Spectral gap of a quantum graph with eleven vertices and 18 wires

The wires are DE, EJ, GH of length 1; AC, BD, BF, EH, FI, IJ, JK of length 2; CE, DF, DG, DH of length 3; AB, AG, BI, CH of length 4. The Hamiltonian is −d²/dx², with ψ continuous and outgoing slopes that add up to zero at each vertex, so λ₁ = 0. Bound the gap λ₂. Does an extra wire raise it or lower it?

Bounds are rounded outwards (lower ones down, upper ones up). Percentages and ratios come from the printed bounds.

Cutting JK disconnects the graph, so rearrangement compares it only with an interval of the same length 45 (Nicaise): λ₂ ≥ π²/2025 ≥ 0.00487.

From above, take ψ linear on each wire, with A = −10, B = 7, C = −10, D = 1, E = 0, F = 10, G = −7, H = −6, I = 12, J = 6, K = 8.

wire | ℓ | ∫ψ′² | ∫ψ | ∫ψ²
AB | 4 | 289/4 | −6 | 316/3
AC | 2 | 0 | −20 | 200
AG | 4 | 9/4 | −34 | 292
BD | 2 | 18 | 8 | 38
BF | 2 | 9/2 | 17 | 146
BI | 4 | 25/4 | 38 | 1108/3
CE | 3 | 100/3 | −15 | 100
CH | 4 | 4 | −32 | 784/3
DE | 1 | 1 | 1/2 | 1/3
DF | 3 | 27 | 33/2 | 111
DG | 3 | 64/3 | −9 | 43
DH | 3 | 49/3 | −15/2 | 31
EH | 2 | 18 | −6 | 24
EJ | 1 | 36 | 3 | 12
FI | 2 | 2 | 22 | 728/3
GH | 1 | 1 | −13/2 | 127/3
IJ | 2 | 18 | 18 | 168
JK | 2 | 2 | 14 | 296/3
all | 45 | 1133/4 | 1 | 2285

With its mean removed, λ₂ ≤ (1133/4)/(2285 − 1²/45) = 50985/411296 ≤ 0.1240.

On all such functions, ∫ψ′² − 0.123∫ψ² has the diagonal (0.59, 1.008, 0.7143, 2.008, 2.546, 1.046, 1.255, 1.673, 0.922, 1.795, 0.418) and the off-diagonals −1.0205 for ℓ = 1, −0.541 for ℓ = 2, −0.3948 for ℓ = 3 and −0.332 for ℓ = 4. Of its pivots 0.590, 0.821, 0.105, 1.27, −1.40, 3.17, 2.10, 2.62, 0.191, 0.746, 0.026, one is negative, so these functions' gap exceeds 0.123. The rest of a general ψ vanishes at the vertices, adds its energy without a cross term, and costs at least π²/16. By Cauchy–Schwarz, 1/λ₂ ≤ 1/0.123 + 16/π², so λ₂ ≥ 0.1025. Dividing the wires into equal elements, the same two arguments give:

length | nodes | lower | upper | width/upper | time
1 | 38 | 0.1122 | 0.1136 | 1.2% | 2 ms
1/2 | 83 | 0.11242 | 0.11276 | 0.30% | 4 ms
1/4 | 173 | 0.112472 | 0.112553 | 0.072% | 20 ms
1/8 | 353 | 0.112482 | 0.112504 | 0.020% | 0.1 s

On a wire of length ℓ, a solution of energy k² is fixed by its end values, which allows an exact count. The number of levels below k² is Σ⌊kℓ/π⌋ plus the number of negative Gaussian pivots of the vertex matrix with diagonal Σ cot kℓ and off-diagonals −1/sin kℓ.

Here every kℓ is below π, so only the pivots count.

k | pivots, A to K | count
0.33539 | 1.73, 2.38, 0.243, 3.22, −10.1, 7.08, 6.17, 7.50, 0.534, 2.05, 1.2×10⁻⁵ | 1
0.3354 | 1.73, 2.38, 0.243, 3.21, −10.1, 7.08, 6.17, 7.50, 0.534, 2.05, −0.0010 | 2

The count alone gives 0.1124864 ≤ λ₂ ≤ 0.1124932, and its lower bound is 23 times the first one.

An extra wire adds both a connection and some length. The same count is repeated for four of the 55 pairs of vertices, starting where the trial ψ differs most.

added | ℓ | trial ψ at its vertices | new λ₂ ≥ | new λ₂ ≤ | change of midpoint
AI | 1 | −10, 12 | 0.15380 | 0.15381 | +37%
AI | 3 | −10, 12 | 0.13944 | 0.13945 | +24%
AI | 8 | −10, 12 | 0.10827 | 0.10828 | −3.7%
GK | 1 | −7, 8 | 0.12332 | 0.12333 | +9.6%
GK | 3 | −7, 8 | 0.11955 | 0.11956 | +6.3%
GK | 8 | −7, 8 | 0.085721 | 0.085722 | −24%
DG | 1 | 1, −7 | 0.12418 | 0.12419 | +10%
DG | 3 | 1, −7 | 0.11725 | 0.11726 | +4.2%
DG | 8 | 1, −7 | 0.10299 | 0.10300 | −8.4%
FJ | 1 | 10, 6 | 0.11156 | 0.11157 | −0.82%
FJ | 3 | 10, 6 | 0.10517 | 0.10518 | −6.5%
FJ | 8 | 10, 6 | 0.082641 | 0.082642 | −27%

Among these, the largest rise is 37%, for AI of length 1, and the largest fall is 27%, for FJ of length 8.